Fr⁷⁵⁺ with a weaker or stronger exclusion principle

Fr⁷⁵⁺ (magnesium-like francium) has 12 electrons and a fixed nucleus, with H = Σᵢ(−½∇ᵢ² − 87/rᵢ) + W (continuum, nonrelativistic, atomic units), where W sums 1/rᵢⱼ over 66 pairs. Suppose that the electrons were fermions with g spin states: g = 2 is the real case, and g = 12 has the same lowest energy as bosons. Bound the lowest energy E(g) for g = 1, 2, 3, 6, 8 and 12.

Bounds on energies and on their ratios are rounded outwards (lower ones down, upper ones up). Gaps and percentages come from the printed numbers.

Without W, shell n holds gn² particles at −3784.5/n²:

g | shell populations | Σ 1/(2n²) | E(g) ≥
1 | 1, 4, 7 | 25/18 | −10513
2 | 2, 8, 2 | 19/9 | −15979
3 | 3, 9 | 21/8 | −19869
6 | 6, 6 | 15/4 | −28384
8 | 8, 4 | 9/2 | −34061
12 | 12 | 6 | −45414

Smearing the 12 electrons to Gaussians of width s lowers their repulsion, and their difference from a screening charge (charges q shaped like exp(−r²/a²)) has a positive Coulomb energy. Dropping that square gives Onsager's inequality W ≥ Σᵢu(rᵢ) − D, with u(r) = maxₛ[Σq erf(r/√(a² + s²))/r − 1/(√(2π)s)] and D = ΣΣqq′/√(π(a² + a′²)). That leaves independent electrons, whose lowest levels we add up. This holds for every g, with g(2l + 1) places in each level of −½∇² − 87/r + u.

For g = 1, (q, a) = (1.4, 0.025), (3.6, 0.06), (7, 0.14) gives D ≤ 609.02 and, per electron, the lower bounds 1s −3642.14, 2s −841.46, 2p³ −833.69, 3s −353.14, 3p³ −349.33, 3d³ −342.30, so E(1) ≥ −9412.70 − 609.02 ≥ −10022. Hartree–Fock for 1s 2s 2p³ 3s 3p³ 3d³ gives E(1) ≤ −9960.

For g = 2, (q, a) = (1.8, 0.017), (6.7, 0.052), (3.5, 0.13) gives D ≤ 949.97 (the unrounded sum of self-energies near 76.0, 344, 37.6 and cross terms near 249, 54.2, 189) and, per electron, the lower bounds 1s² −3571.77, 2s² −814.38, 2p⁶ −800.39, 3s² −345.43, so E(2) ≥ −14265.50 − 949.97 ≥ −15216. Hartree–Fock for [Ne] 3s² gives E(2) ≤ −15081.

For g = 3, (q, a) = (2, 0.014), (3.9, 0.038), (6.1, 0.073) gives D ≤ 1205.74 and, per electron, the lower bounds 1s³ −3527.78, 2s³ −800.09, 2p⁶ −783.01, so E(3) ≥ −17681.67 − 1205.74 ≥ −18888. Hartree–Fock for 1s³ 2s³ 2p⁶ gives E(3) ≤ −18699.

For g = 6, (q, a) = (2.3, 0.01), (3.6, 0.021), (6, 0.07) gives D ≤ 1617.82 and, per electron, the lower bounds 1s⁶ −3453.06, 2s⁶ −791.14, so E(6) ≥ −25465.20 − 1617.82 ≥ −27084. Hartree–Fock for 1s⁶ 2s⁶ gives E(6) ≤ −26760.

For g = 8, (q, a) = (2.8, 0.0097), (4.8, 0.02), (4.3, 0.068) gives D ≤ 2099.14 and, per electron, the lower bounds 1s⁸ −3391.48, 2s⁴ −780.85, so E(8) ≥ −30255.24 − 2099.14 ≥ −32355. Hartree–Fock for 1s⁸ 2s⁴ gives E(8) ≤ −31928.

For g = 12, (q, a) = (2, 0.0077), (6.5, 0.015), (3.5, 0.028) gives D ≤ 3455.61 (the unrounded sum of self-energies near 207, 1124, 175 and cross terms near 870, 272, 808) and, per electron, the lower bounds 1s¹² −3260.43, so E(12) ≥ −39125.16 − 3455.61 ≥ −42581. Hartree–Fock for 1s¹² gives E(12) ≤ −41905. By hand, 12 copies of exp(−ζr) with ζ = 87 − 5 × 11/16 = 83.5625 give −12ζ²/2 ≤ −41896.

Each gap, split by evaluating the steps in the determinant, against its exchange and self-interaction energy X (uncertified):

g | gap | gap/upper bound's size | smearing loss | dropped square | the rest | X | gap/X
1 | 62 | 0.62% | 24 | 37 | 1 | 123 | 0.50
2 | 135 | 0.90% | 63 | 71 | 1 | 156 | 0.87
3 | 189 | 1.0% | 91 | 97 | 1 | 180 | 1.1
6 | 324 | 1.2% | 155 | 166 | 3 | 207 | 1.6
8 | 427 | 1.3% | 201 | 223 | 3 | 242 | 1.8
12 | 676 | 1.6% | 308 | 364 | 4 | 312 | 2.2

Thomas–Fermi theory would make E proportional to g^(2/3), which ratios of the bounds can test.

g | (g/2)^(2/3) | E(g)/E(2), certified | that scaling is
1 | 0.630 | 0.654 to 0.665 | too small
3 | 1.310 | 1.228 to 1.253 | too large
6 | 2.080 | 1.758 to 1.796 | too large
8 | 2.520 | 2.098 to 2.146 | too large
12 | 3.302 | 2.754 to 2.824 | too large

So the exclusion principle costs Fr⁷⁵⁺ between 26689 and 27500 hartree.